Exactly solvable pieces for the mixed-spin (1/2, 1) Heisenberg model on a bond-depleted simple cubic lattice, J = (3/4, 1, −3/4)

Spins 1/2 (A and B sites) and 1 (C sites) sit on an infinite simple cubic lattice with 1/6 of its bonds removed. Its 3D cell has four sites (A, B1, B2, C), and C(−1,0,0) is C shifted by (−1,0,0) cells. Each cell's ten bonds form three symmetry classes:
class 1, J₁ = 3/4: A–C, A–C(−1,0,0), A–C(0,−1,0), A–C(−1,−1,0) (making sheets)
class 2, J₂ = 1: B1–B2, B1–B2(1,0,0), B1–B2(0,1,0), B1–B2(1,1,0) (making sheets)
class 3, J₃ = −3/4: A–B1, A–B2(0,0,−1) (making three-site paths)
H = Σ J Sᵢ·Sⱼ counts each bond once, with ħ = 1. Bound the ground-state energy per site, e.

Decimal bounds are rounded outwards (lower ones down, upper ones up). Gaps and percentages come from the printed numbers.

Let cₖ be the mean of ⟨S·S⟩ over class k. The classes have 1, 1 and 1/2 bonds per site, so e = (3/4)c₁ + c₂ − (3/8)c₃. An operator inequality on a small piece, averaged over its symmetry copies, constrains c₁, c₂ and c₃ in any state. Minimizing e under such constraints gives a lower bound. A piece's sites are numbered as listed, and a sum of spins shares its letter with its quantum number.

Single bonds allow −1 ≤ c₁ ≤ 1/2 for spins 1/2 and 1 and −3/4 ≤ c₂, c₃ ≤ 1/4 for spins 1/2 and 1/2, so e ≥ −51/32, with the optimum c = (−1, −3/4, 1/4).

Stars.
(a) On the four-arm star {A, C, C(−1,0,0), C(0,−1,0), C(−1,−1,0)}, K = S₂+S₃+S₄+S₅ and T = S₁+K give S₁·K = (1/2)T(T+1) − (1/2)K(K+1) − 3/8, with minimum −5/2 at (K, T) = (4, 7/2) (next −2 at (3, 5/2), then −3/2 at (2, 3/2)). Its four bonds of class 1 give 4c₁ ≥ −5/2, which the last optimum's −4 violates.
(b) On the four-arm star {B1, B2, B2(1,0,0), B2(0,1,0), B2(1,1,0)}, K = S₂+S₃+S₄+S₅ and T = S₁+K give S₁·K = (1/2)T(T+1) − (1/2)K(K+1) − 3/8, with minimum −3/2 at (K, T) = (2, 3/2) (next −1 at (1, 1/2), then 0 at (0, 1/2)). Its four bonds of class 2 give 4c₂ ≥ −3/2, which the last optimum's −3 violates.
By c₃ ≤ 1/4, (a) and (b), e = (3/8)(−c₃) + (3/16)(4c₁) + (1/4)(4c₂) ≥ −3/32 − 15/32 − 3/8 = −15/16, now at c = (−5/8, −3/8, 1/4).

Complete multipartite pieces.
(c) On the square {A, A(1,0,0), C, C(0,−1,0)} (opposite corners first), K = S₁+S₂, L = S₃+S₄ and T = K+L give K·L = (1/2)T(T+1) − (1/2)L(L+1) − (1/2)K(K+1), with minimum −3 at (K, L, T) = (1, 2, 1) (next −2 at (1, 1, 0)). Its four bonds of class 1 give 4c₁ ≥ −3, which the last optimum's −5/2 satisfies.
They gain nothing, as c = (−5/8, −3/8, 1/4) still satisfies both inequalities kept for these pieces. The other is 4c₂ ≥ −2, from equal weights on the square {B1, B1(1,0,0), B2(1,0,0), B2(1,1,0)} (opposite corners first).

Trial states give upper bounds.
Put B2 and C down and A and B1 up, reversing with each step along the third axis. Then 4 of 4, 4 of 4 and 0 of 2 bonds are antiparallel, so c = (−1/2, −1/4, 1/4) and e ≤ −23/32 = −0.71875.
On each antiparallel bond, with i up and j down, now apply exp(−2iθ SˣᵢSʸⱼ), and write s = sin θ, u = cos θ. These gates commute, and a partner of spin S shortens a site's mean spin by u^(2S). Summing 2S over a site's partners gives m = 8 (A) and 4 (B1, B2, C). With g = uᵐ⁻¹, a gated bond's ⟨S·S⟩ is multiplied by gᵢgⱼ + s(gᵢ + gⱼ), and any other's by u^(2S) for each partner that its ends don't share:
  c₁ = −(1/2)u¹⁰ − (1/2)su³ − (1/2)su⁷
  c₂ = −(1/4)u⁶ − (1/2)su³
  c₃ = (1/4)u¹²
At s = 0.18, c ≈ (−0.58994, −0.31214, 0.20517) and e ≤ −0.8315.

Each row keeps the pieces above it, except in the last column. Gaps run from the exact fractions above to the −0.8315 of the gated state, relative to its magnitude.
pieces added | inequalities kept for these pieces (the strongest for each left side) | e ≥ | gap | e ≥ from these and single bonds
single bonds | 6 | −1.5938 | 92% | −1.5938
stars | 11 | −0.9375 | 13% | −0.9375
complete multipartite pieces | 2 | −0.9375 | 13% | −1.1563
The last column also rests on:
  for complete multipartite pieces, e = (3/8)(−c₃) + (3/16)(4c₁) + (1/4)(4c₂) ≥ −3/32 − 9/16 − 1/2 = −37/32
Of the inequalities kept in all rows together, nine aren't printed above, as no bound in the table needs them.

So −0.9375 ≤ e ≤ −0.8315. The gated state leaves slack 0.0448 in c₃ ≤ 1/4, 0.1402 in (a) and 0.2514 in (b). Multiplied by 3/8, 3/16 and 1/4, that is 16%, 25% and 59% of the gap of 0.1060. With e ≤ −0.8315, single bonds and the lettered inequalities force −0.625 ≤ c₁ ≤ −0.483; −0.375 ≤ c₂ ≤ −0.269; c₃ ≥ −0.033. Separable pairs have c₂ ≥ −1/4, so there are entangled bonds in class 2.